A donor in a prolate valley and a parabolic well

The masses along x, y and z are 1, 1 and 2. In effective atomic units H = ½p_x² + ½p_y² + 0.25p_z² + 0.0025z² − 1/r. Enclose E, the second level with L_z = m = 0 and even parity under z → −z, in the 3D continuum.

Bounds are rounded outwards (lower ones down, upper ones up), and each ε up to which W ≥ 0 is proved is rounded down. Gaps and percentages come from the printed numbers.

Without the attraction the spectrum starts at E₀ = 0.025, the zero-point energy of the well.

Lowering every inverse mass to 0.5 and dropping the harmonic term leaves a Coulomb level with n = 2, so E ≥ −1/(2·0.5·2²) ≥ −0.2500.

To prove E ≥ ε, show that H − ε has at most one negative eigenvalue. For a share t of the kinetic energy, write H − ε = [t(p² + λ²)/2 − 1/r] + W. The bracket is diagonal in the Sturmians, which are Coulomb functions with the common exponent λ and ⟨1/r⟩ = 1. Its entries are tλn − 1, with n = radial nodes + ℓ + 1, so only the first few are negative. W is a sum of squares ‖Xψ‖². Projecting each Xψ on a few Sturmians can only lower it, and leaves a finite matrix (Bazley–Fox).

Take t = 0.5, λ = 0.85 and ε = −0.1807, so that W = 0.25(p_x² + p_y²) + 0.0025z² + 0.000075. Drop the last term, which is positive. Let c₁ to c₈ be ψ's coefficients on (nℓ) = 1s, 2s, 3s, 3d, 4s, 4d, 5s, 5d. The bracket is nonnegative on all others, and on these it gives
  −0.575c₁² − 0.15c₂² + 0.275c₃² + 0.275c₄² + 0.7c₅² + 0.7c₆² + 1.125c₇² + 1.125c₈².
Projected on n ≤ 3, the term in p_x² + p_y² adds
  0.12750(c₁ + (√2/3)c₂ − (√3/3)c₃ + (√6/3)c₄ − (1/3)c₅ + (1/3)c₆)²
  + 0.14167(c₂ − (√2/2)c₅ + (√2/2)c₆)².
The term in z² adds
  0.0040708(c₁ − (3√2/2)c₂ + √3 c₃ + √6 c₄ − (1/2)c₅ − c₆)²
  + 0.010177(c₂ − √6 c₃ − (4√3/5)c₄ + (3√2/2)c₅ + (9√2/5)c₆ − (√10/5)c₇ − (2√7/5)c₈)².
The sum has the diagonal −0.443, 0.0485, 0.391, 0.404, 0.832, 0.855, 1.13, 1.14. Eliminating c₈ down to c₁ gives the pivots 1.14, 1.13, 0.854, 0.830, 0.398, 0.378, 9.1e-4, −1.34. With only one negative pivot, E ≥ −0.1807.

Now every square is projected on n ≤ N + 1 and ℓ ≤ max ℓ + 1. The upper bound is Rayleigh–Ritz's on n ≤ N, with its own λ, and both are checked in interval arithmetic.
N | max ℓ | functions | λ | t | lower | upper | gap/binding | seconds, given λ
2 | 1 | 2 | 0.85 | 0.49 | −0.184 | −0.127 | 0.34 | 0.1
3 | 2 | 4 | 0.8 | 0.49 | −0.168 | −0.130 | 0.23 | 0.1
5 | 4 | 9 | 0.8 | 0.47 | −0.1506 | −0.1414 | 0.055 | 0.07
7 | 6 | 16 | 0.8 | 0.46 | −0.1462 | −0.14257 | 0.022 | 0.09
10 | 9 | 30 | 0.8 | 0.45 | −0.1442 | −0.14277 | 0.0085 | 0.09
14 | 13 | 56 | 0.8 | 0.45 | −0.14332 | −0.142798 | 0.0031 | 0.1
20 | 17 | 108 | 0.8 | 0.45 | −0.14299 | −0.142802 | 0.0011 | 0.1
28 | 21 | 198 | 0.8 | 0.45 | −0.142874 | −0.142802 | 4.3e-4 | 0.2
40 | 27 | 378 | 0.8 | 0.45 | −0.142829 | −0.1428028 | 1.6e-4 | 0.5
55 | 35 | 684 | 0.8 | 0.45 | −0.1428129 | −0.1428028 | 6.0e-5 | 2
λ and t are only roughly tuned in each row, so a row can do worse than an earlier bound. The binding energy obeys 0.1678028 ≤ E₀ − E ≤ 0.1678129, and relative gaps use its lower end. The earlier lower bounds fall short of the best upper one by 64% (heaviest mass) and 23% (the worked projection).

At N = 28 and ε = −0.142874, W = 0.275(p_x² + p_y²) + 0.025|p_z − 0.1iz|² + 0.00225z² + 0.001374. Without the term in p_x² + p_y², the bound is −0.27; without |p_z − 0.1iz|², the bound is −0.1489; without z², the bound is −0.158.

Keeping only the lowest angular momenta, at N = 28 and the same λ, with t searched afresh:
max ℓ | its weight in ψ at N = 55 (uncertified) | lower | upper
0 | 0.95030 | −0.1501 | −0.128
2 | 0.04740 | −0.14321 | −0.14191
4 | 0.00217 | −0.142891 | −0.142751
6 | 1.2e-4 | −0.142876 | −0.142799
8 | 7.6e-6 | −0.142875 | −0.142802

At N = 28 and λ = 0.8, a small t leaves more Sturmians with tλn < 1, and a large t makes W ≥ 0 fail sooner:
t | 1/(tλ) | W ≥ 0 is proved up to ε = | lower
0.05 | 25.0 | 0.0065 | −0.60
0.1 | 12.5 | −0.0120 | −0.1443
0.2 | 6.25 | −0.0490 | −0.14314
0.45 | 2.78 | −0.1415 | −0.142874
0.47 | 2.66 | −0.1489 | −0.14891

The best Ritz function's moments (uncertified) are ⟨1/r⟩ ≈ 0.339, ⟨x² + y²⟩ ≈ 18.8, ⟨z²⟩ ≈ 5.30, ⟨p_x² + p_y²⟩ ≈ 0.233 and ⟨p_z²⟩ ≈ 0.264.

Other levels, bounded the same way:
sector | level | lower | upper | level − E ≥ | ≤
m = 1, even in z | 1 | −0.13491 | −0.13489 | 0.00789 | 0.00793
m = 2, even in z | 1 | −0.04638 | −0.04637 | 0.09642 | 0.09645
m = 0, even in z | 1 | −0.61962 | −0.61959 | −0.47682 | −0.47677

Varying the coefficient of z²:
coefficient of z² | E₀ | binding at least | at most
0.0004 | 0.01 | 0.16580 | 0.16583
0.0016 | 0.02 | 0.16786 | 0.16789
0.0025 | 0.025 | 0.16780 | 0.16782
0.0064 | 0.04 | 0.16571 | 0.16575
So the binding energy isn't monotonic in it.